Anticommutation bounds for the Ising–Dzyaloshinskii–Moriya model on a triangular antiprism

With Pauli matrices X, Y, Z on 6 sites, H is the sum of
2ZᵢZⱼ + XᵢYⱼ − YᵢXⱼ on i–j = 1–2, 1–3, 1–4, 1–5, 2–3, 2–5, 2–6, 3–4, 3–6, 4–5, 4–6, 5–6
Bound its lowest eigenvalue E₀.

Bounds, including those on the stars' eigenvalues, are rounded outwards (lower ones down, upper ones up). Percentages come from the printed bounds.

The 36 terms alone give E₀ ≥ −12×2 − 24×1 = −48. If strings P anticommute in pairs, (Σ cP)² = Σ c². Split H into such groups, and add up their minima:
  2Z₁Z₂ − Y₁X₃ + X₂Y₃ ≥ −√6
  X₁Y₂ + 2Z₂Z₃ + X₂Y₅ ≥ −√6
  −Y₁X₂ + 2Z₁Z₃ + X₁Y₅ ≥ −√6
  X₁Y₃ − Y₁X₄ + 2Z₃Z₄ ≥ −√6
  2Z₁Z₄ − Y₁X₅ + X₄Y₅ ≥ −√6
  X₁Y₄ + 2Z₄Z₅ + X₄Y₆ ≥ −√6
  2Z₁Z₅ − Y₄X₅ − Y₅X₆ ≥ −√6
  −Y₂X₃ − Y₃X₄ + 2Z₃Z₆ ≥ −√6
  2Z₂Z₅ − Y₂X₆ + X₅Y₆ ≥ −√6
  −Y₂X₅ + X₂Y₆ + 2Z₅Z₆ ≥ −√6
  2Z₂Z₆ + X₃Y₆ − Y₄X₆ ≥ −√6
  X₃Y₄ − Y₃X₆ + 2Z₄Z₆ ≥ −√6
So E₀ ≥ −12×√6 ≥ −29.394.

Or split H into stars, each with half of each of one site's bonds. Their lowest eigenvalues are at least −4.606 for {1…6}, so E₀ ≥ −27.636.

From above, take a stabilizer state with Z₁Z₃ = X₁Y₃ = Z₂Z₆ = X₂Y₆ = Z₄Z₅ = X₄Y₅ = −1. Then Y₁X₃ = Z₁Z₃·X₁Y₃ = +1, Y₂X₆ = Z₂Z₆·X₂Y₆ = +1 and Y₄X₅ = Z₄Z₅·X₄Y₅ = +1. The other 27 terms average 0, as each anticommutes with one of these (Z₁Z₂ with X₁Y₃, X₁Y₂ with Z₁Z₃, Y₁X₂ with Z₁Z₃, Z₁Z₄ with X₁Y₃, X₁Y₄ with Z₁Z₃, Y₁X₄ with Z₁Z₃, Z₁Z₅ with X₁Y₃, X₁Y₅ with Z₁Z₃, …). So E₀ ≤ −3×2 − 6×1 = −12.

Diagonalization certifies −17.73844 ≤ E₀ ≤ −17.73843. Relative to that upper bound, the groups are 66% off, the stars 56% and the stabilizer state 32%. A moment bound minimizes ⟨H⟩ requiring only ⟨O†O⟩ ≥ 0, for O in the span of 1 and:
  the 18 single Paulis (75 moments after symmetry): E₀ ≥ −30.753, 73% off
  the 36 terms, knowing only which anticommute (Lovász): E₀ ≥ −27.891, 57% off
  the terms, with their true products (294 moments): E₀ ≥ −19.111, 7.7% off
  + all strings on a site or bond (690 moments, 0.5 s): E₀ ≥ −17.752, 0.077% off
  + products of touching terms (930 moments, 5 s): E₀ ≥ −17.73844, <0.001% off
  + products of any two terms (1053 moments, 48 s): E₀ ≥ −17.73844, <0.001% off

Uncertified means of each type of term:
term | Lovász | last relaxation | a ground state
ZZ | −0.861 | −0.284 | −0.284
XY | −0.302 | −0.455 | −0.455
YX | 0.302 | 0.455 | 0.455